An off-centre donor in a parabolic well and a perpendicular magnetic field

The confinement has ω_z = 2, and B = 3 lies along z. In effective atomic units and without spin, H = ½(p + A)² + 2(z − 2)² − 1/r, with A = (−1.5y, 1.5x, 0). Enclose E, the lowest level with L_z = m = −1, in the 3D continuum.

Bounds, including intermediate ones, are rounded outwards (lower ones down, upper ones up). Gaps and percentages come from the printed numbers.

In this sector H = H₀ − 1/r with H₀ = ½p² + 1.125ρ² + 2z² − 8z + 6.5, where ρ² = x² + y². Its transverse frequency is 1.5. Its spectrum in the sector starts at E₀ = 2·1.5 + 0.5·2 − 1.5 = 2.5.

Dropping the harmonic terms leaves the Coulomb level n = 2, so E ≥ −1/8 − 1.5. By the diamagnetic inequality, 0.235(p + A)² − 1/r ≥ −0.5/0.47. The rest of H is at least 1.5230, so E ≥ 0.4591. The tangent 1.125ρ² ≥ 1.4309 − 0.455/ρ² turns |m| = 1 into 0.3 and n into 1.3, so dropping the well in z, E ≥ −0.3650. Giving 0.115p² to the attraction puts its level n = 2 at −0.125/0.23. Then H₀ − 0.115p² starts at 4·√0.77 − 1.5 ≥ 2.0099. Together, E ≥ 1.4664. From above, the trial function r e^(−λr) with nℓ = 2p has ⟨H⟩ = 0.5λ² − 0.5λ + 6.5 + 9.75/λ², and λ = 2.2 gives E ≤ 9.8345.

To prove E ≥ ε, show that H − ε has no negative eigenvalue. For a share t of the kinetic energy, write H − ε = [t(p² + λ²)/2 − 1/r] + W. The bracket is diagonal in the Sturmians, which are Coulomb functions with the common exponent λ and ⟨1/r⟩ = 1. Its entries are tλn − 1, with n = radial nodes + ℓ + 1, so only the first few are negative. If W ≥ 0, then W ≥ WP(PWP)⁻¹PW for any projector P (Aronszajn), and with P on a few Sturmians that leaves a finite matrix. For one function φ, with w = ⟨s, Wφ⟩ on each Sturmian s, the determinant changes sign, so that one negative eigenvalue is lifted, if ⟨φ, Wφ⟩ + Σw²/(tλn − 1) < 0. Sturmians left out of a table have w = 0.

Take t = 0.12, λ = 3 and ε = 1.71. Then H₀ − 0.06p² starts at 4·√0.88 − 1.5 ≥ 2.2523. That is at least ε + tλ²/2 = 2.25, so W ≥ 0. For the single Sturmian φ with nℓ = 2p,
  Wφ = [5.28/r + 0.29 + 1.125ρ² + 2z² − 8z]φ.
The table has each operator's element between s and φ at λ = 1. By scaling, w is their sum with the weights 0.29/3 ≈ 0.096667, 1.125/3³ ≈ 0.041667, 2/3³ ≈ 0.074074 and −8/3² ≈ −0.88889, plus 5.28 for s = φ.
s (nℓ) | overlap | ρ² | z² | z | w | tλn − 1 | w²/(tλn − 1)
2p | 2 | 12 | 3 | 0 | 6.196 | −0.28 | −137.1
3p | −1 | −18 | −9/2 | 0 | −1.180 | 0.08 | 17.41
3d | 0 | 0 | 0 | 3 | −2.667 | 0.08 | 88.91
4p | 0 | 18√10/5 | 9√10/10 | 0 | 0.6852 | 0.44 | 1.067
4d | 0 | 0 | 0 | −√6/2 | 1.089 | 0.44 | 2.695
4f | 0 | −8√15/5 | 8√15/5 | 0 | 0.2008 | 0.44 | 0.09164
5p | 0 | −6√5/5 | −3√5/10 | 0 | −0.1615 | 0.8 | 0.033
5f | 0 | 2√30/5 | −2√30/5 | 0 | −0.07100 | 0.8 | 0.0063
The last column and ⟨φ, Wφ⟩ = 6.196 add up to −21 < 0. That lifts the bracket's only negative entry, so E ≥ 1.71.

Now P takes all Sturmians with n ≤ N. The upper bound is Rayleigh–Ritz's in the same shells, with its own λ, and both are checked in interval arithmetic.
N | functions | λ | t | lower | upper | gap/binding | seconds, given λ
2 | 1 | 2.7 | 0.14 | 1.69 | 9.9 | 18 | 0.01
3 | 3 | 2.8 | 0.101 | 1.89 | 5.9 | 8.7 | 0.02
4 | 6 | 3 | 0.08 | 1.97 | 3.9 | 4.2 | 0.01
6 | 15 | 3 | 0.072 | 2.029 | 2.41 | 0.83 | 0.01
8 | 28 | 3 | 0.0705 | 2.0391 | 2.108 | 0.15 | 0.02
11 | 55 | 4 | 0.04574 | 2.04146 | 2.0449 | 0.0075 | 0.04
15 | 105 | 5 | 0.03158 | 2.041583 | 2.041649 | 1.4e-4 | 0.1
21 | 210 | 5 | 0.03157 | 2.0415980 | 2.04160084 | 6.2e-6 | 0.4
29 | 406 | 8 | 0.013 | 2.04160081010 | 2.04160081026 | 3.5e-10 | 0.8
λ and t are only roughly tuned in each row, so a row can do worse than an earlier bound. The binding energy obeys 0.45839918974 ≤ E₀ − E ≤ 0.45839918990, and relative gaps use its lower end. The earlier lower bounds fall short of the best upper one by 800% (free atom), 345% (diamagnetic inequality), 525% (tangent), 125% (shared kinetic energy) and 72% (one-function projection).

Keeping only the lowest angular momenta, at N = 15 and the same λ, with t searched afresh:
max ℓ | its weight in ψ at N = 29 (uncertified) | lower | upper
1 | 0.1017 | 1.51 | 9.6
2 | 0.2700 | 1.75 | 5.6
3 | 0.3034 | 1.90 | 3.6
4 | 0.2010 | 1.991 | 2.63
5 | 0.0888 | 2.029 | 2.24

The best Ritz function's moments (uncertified), with the first trial's in brackets, are ⟨1/r⟩ ≈ 0.464 (1.10), ⟨ρ²⟩ ≈ 1.31 (1.24), ⟨z²⟩ ≈ 4.06 (0.310) and ⟨z⟩ ≈ 1.95 (0).

Other levels, bounded the same way:
sector | level | lower | upper | level − E ≥ | ≤
m = 0 | 1 | 2.00104 | 2.00110 | −0.04057 | −0.04050
m = −2 | 1 | 2.07253 | 2.07254 | 0.03092 | 0.03094
m = −3 | 1 | 2.09751 | 2.09752 | 0.05590 | 0.05592

The sector's lowest level of H + gz is concave in g, and its slope is the mean ⟨z⟩. So the chords between lower bounds at ±g and E ≤ 2.04160081026 enclose that mean.
g | lower at g | lower at −g | mean ≥ | ≤
2 | 5.42458049295 | −2.37760453020 | 1.69 | 2.21
0.2 | 2.42678232735 | 1.64605862711 | 1.925 | 1.978
0.02 | 2.08058545652 | 2.00251255729 | 1.9492 | 1.9545